Lehmann's and Ritz's bounds from two functions for a particle on the 3-sphere

(a) A particle on the unit 3-sphere has H = −∇² + V with V = cos²θ − cos³θ (ħ²/2m = 1), where θ is the angle from a pole. E₀ < E₁ < … are its levels among functions of θ alone. Enclose E₀ and E₁ with 2 × 2 matrices.
(b) As in (a), with V = cos²θ − 2 cos³θ.

Bounds, including those on roots, are rounded outwards (lower ones down, upper ones up). Percentage gaps come from the rounded numbers as printed.

(a) Here ∇²ψ = ψ″ + 2ψ′ cot θ, with weight sin²θ. With c = cos θ ∈ [−1, 1], V = c² − c³.

Without V, level n is n(n + 2). Since
  V = c² − c³ = c²(1 − c) ≥ 0
min–max gives E₂ ≥ 8.

Put K = H − 8, and take χ₁ = 1 and χ₂ = c. Then Kχ₁ = −c³ + c² − 8 and Kχ₂ = −c⁴ + c³ − 5c. Averaging over the normalized measure, ⟨cⁿ⁺²⟩/⟨cⁿ⟩ = (n + 1)/(n + 4) and odd moments vanish, so ⟨c²⟩ = 1/4, ⟨c⁴⟩ = 1/8, ⟨c⁶⟩ = 5/64 and ⟨c⁸⟩ = 7/128. Then
  A₁₁ = (χ₁, Kχ₁) = ⟨−c³ + c² − 8⟩ = 1/4 − 8 = −31/4
  A₁₂ = (χ₁, Kχ₂) = ⟨−c⁴ + c³ − 5c⟩ = −1/8
  A₂₂ = (χ₂, Kχ₂) = ⟨−c⁵ + c⁴ − 5c²⟩ = 1/8 − 5/4 = −9/8
  B₁₁ = (Kχ₁, Kχ₁) = ⟨c⁶ − 2c⁵ + c⁴ + 16c³ − 16c² + 64⟩ = 5/64 + 1/8 − 4 + 64 = 3853/64
  B₁₂ = (Kχ₁, Kχ₂) = ⟨c⁷ − 2c⁶ + c⁵ + 13c⁴ − 13c³ + 40c⟩ = −5/32 + 13/8 = 47/32
  B₂₂ = (Kχ₂, Kχ₂) = ⟨c⁸ − 2c⁷ + c⁶ + 10c⁵ − 10c⁴ + 25c²⟩ = 7/128 + 5/64 − 5/4 + 25/4 = 657/128
and the overlaps are S = [[1, 0], [0, 1/4]]. A is negative definite, with determinant 557/64.

Write E = 8 − s. Ritz's det(A + sS) = 0 is 16s² − 196s + 557 = 0, with roots of at least 7.7691 and 4.4808. Lehmann's det(B + sA) = 0 is 71296s² − 877696s + 2513749 = 0, with roots of at most 7.777 and 4.5337. The latter is Ritz's method for 1/K on the vectors Kχ, and gives lower bounds on E₀ and E₁, since K has no third negative level.

So 0.2230 ≤ E₀ ≤ 0.2309 and 3.4663 ≤ E₁ ≤ 3.5192, gaps of 0.24% and 1.6% of the numerical spacing. The uncertified numerical values are 0.22434 and 3.48358.

(b) With c = cos θ ∈ [−1, 1], V = c² − 2c³.

Without V, level n is n(n + 2). Since
  V + 1 = −2c³ + c² + 1 = (1 − c)[2(c + 1/4)² + 7/8] ≥ 0
min–max gives E₂ ≥ 8 − 1 = 7.

Put K = H − 7, and take χ₁ = 1 and χ₂ = c. Then Kχ₁ = −2c³ + c² − 7 and Kχ₂ = −2c⁴ + c³ − 4c. Averaging over the normalized measure, ⟨cⁿ⁺²⟩/⟨cⁿ⟩ = (n + 1)/(n + 4) and odd moments vanish, so ⟨c²⟩ = 1/4, ⟨c⁴⟩ = 1/8, ⟨c⁶⟩ = 5/64 and ⟨c⁸⟩ = 7/128. Then
  A₁₁ = (χ₁, Kχ₁) = ⟨−2c³ + c² − 7⟩ = 1/4 − 7 = −27/4
  A₁₂ = (χ₁, Kχ₂) = ⟨−2c⁴ + c³ − 4c⟩ = −1/4
  A₂₂ = (χ₂, Kχ₂) = ⟨−2c⁵ + c⁴ − 4c²⟩ = 1/8 − 1 = −7/8
  B₁₁ = (Kχ₁, Kχ₁) = ⟨4c⁶ − 4c⁵ + c⁴ + 28c³ − 14c² + 49⟩ = 5/16 + 1/8 − 7/2 + 49 = 735/16
  B₁₂ = (Kχ₁, Kχ₂) = ⟨4c⁷ − 4c⁶ + c⁵ + 22c⁴ − 11c³ + 28c⟩ = −5/16 + 11/4 = 39/16
  B₂₂ = (Kχ₂, Kχ₂) = ⟨4c⁸ − 4c⁷ + c⁶ + 16c⁵ − 8c⁴ + 16c²⟩ = 7/32 + 5/64 − 1 + 4 = 211/64
and the overlaps are S = [[1, 0], [0, 1/4]]. A is negative definite, with determinant 187/32.

Write E = 7 − s. Ritz's det(A + sS) = 0 is 8s² − 82s + 187 = 0, with roots of at least 6.8251 and 3.4248. Lehmann's det(B + sA) = 0 is 5984s² − 62700s + 149001 = 0, with roots of at most 6.8349 and 3.6431.

So 0.1651 ≤ E₀ ≤ 0.1749 and 3.3569 ≤ E₁ ≤ 3.5752, gaps of 0.30% and 6.7% of the numerical spacing. The uncertified numerical values are 0.16987 and 3.45087.